A particle in an octomino

A · · ·
B · C D
E F G ·
H · · ·

A to H are unit squares. Bound the lowest eigenvalue λ of the continuum −∇² in the lettered region, with ψ = 0 on its walls. Is the five-point finite-difference eigenvalue a bound here?

Bounds are rounded outwards (lower ones down, upper ones up). Gaps and percentages come from the printed bounds.

Enlarging the region lowers λ, so the enclosing 4×4 box gives λ ≥ π²(1/16 + 1/16) ≥ 1.233. Rounding it into a disc of the same area 8 also lowers it (Faber–Krahn), so λ ≥ 2.4048²π/8 ≥ 2.271. Along a wall-to-wall chord of length ℓ, the kinetic energy is at least π²/ℓ² per unit probability. Summed over the axis-parallel chords through a point, 1/ℓ² is 1/16 + 1/9 = 25/144 in E; 1/9 + 1/4 = 13/36 in G; 1/4 + 1/4 = 1/2 in C; 1/16 + 1 = 17/16 in A, B and H; 1/9 + 1 = 10/9 in F; 1/4 + 1 = 5/4 in D. So λ ≥ 25π²/144 ≥ 1.713.

The inscribed 1×4 rectangle ABEH gives λ ≤ 17π²/16 ≤ 10.49. A better trial state mixes the normalized ground states of four rectangles, each extended by zero: u₁ on ABEH (1×4, level 10.49), u₂ on EFG (3×1, level 10.97), u₃ on CD (2×1, level 12.34) and u₄ on CG (1×2, level 12.34). Where they overlap, (∫uᵢuⱼ, ∫∇uᵢ·∇uⱼ) is (0.207, 0.356) for u₁u₂; (0.214, 0.767) for u₂u₄; (0.360, 1.78) for u₃u₄. These are rounded to the safe side, and ψ = 5u₁ + 5u₂ + u₃ + 2u₄ has ∫ψ² ≥ 71.07 and ∫|∇ψ|² ≤ 638.46, so λ ≤ 8.984.

Hersch's method gives each shared edge its own number p, and adds p∫ψ² over that edge to the energy on one side and −p∫ψ² on the other, which changes nothing in total. Each square then separates into intervals with these Robin coefficients at their ends (∞ at walls), and λ is at least the lowest square's level. The table gives each interval's two coefficients and its ground state, with rounded constants and coordinates measured within the square, and adds up the exact levels, each rounded down.

square | x ends: ground state | y ends: ground state | level ≥
A | (∞, ∞): sin(πx) | (−1.8, ∞): sinh(1.68(1−y)) | 9.86 − 2.82 = 7.04
B | (∞, ∞): sin(πx) | (−1.6, 1.8): sinh(1.59(1−y) + 1.4) | 9.86 − 2.54 = 7.32
C | (∞, 1.8): sin(2.25x) | (−0.2, ∞): sin(1.43(1−y)) | 5.04 + 2.05 = 7.09
D | (−1.8, ∞): sinh(1.68(1−x)) | (∞, ∞): sin(πy) | −2.82 + 9.86 = 7.04
E | (∞, 1.2): sin(2.09x) | (1.8, 1.6): cos(1.62y − 0.84) | 4.37 + 2.61 = 6.98
F | (−1.2, −1.1): cosh(1.68(1−x) − 0.78) | (∞, ∞): sin(πy) | −2.83 + 9.86 = 7.03
G | (1.1, ∞): sin(2.06(1−x)) | (∞, 0.2): sin(1.69y) | 4.24 + 2.85 = 7.09
H | (∞, ∞): sin(πx) | (∞, −1.8): sinh(1.68y) | 9.86 − 2.82 = 7.04

Hence λ ≥ 6.98, set by E. Subdividing tightens this. Each row below uses the optimal p on its grid for the lower bound, and Rayleigh–Ritz with piecewise biquadratic functions for the upper one. Graded parts grow as 1:3:5:… from both ends.

parts per side | numbers p | functions | lower | upper | gap/upper | time
1 | 7 | 15 | 7.06 | 8.18 | 14% | 7 ms
2 equal | 46 | 93 | 7.33 | 8.04 | 8.8% | 10 ms
4 equal | 220 | 441 | 7.62 | 7.96 | 4.3% | 30 ms
8 equal | 952 | 1905 | 7.78 | 7.94 | 2.0% | 0.1 s
8 graded | 952 | 1905 | 7.847 | 7.918 | 0.90% | 90 ms
16 graded | 3952 | 7905 | 7.894 | 7.916 | 0.28% | 0.4 s

The certificate's 6.98 closes 83% of the gap between Faber–Krahn's 2.271 and the upper bound 7.916.

On a box, the five-point Laplacian always underestimates λ. On this region it gives, in floating point:

spacing | inner points | eigenvalue | verdict
1/2 | 15 | 7.664 | too low
1/3 | 46 | 7.994 | too high
1/4 | 93 | 8.045 | too high
1/6 | 235 | 8.036 | too high
1/8 | 441 | 8.014 | too high
1/12 | 1045 | 7.983 | too high
1/16 | 1905 | 7.965 | too high
1/24 | 4393 | 7.946 | too high

It errs on both sides, so it is no bound of either kind.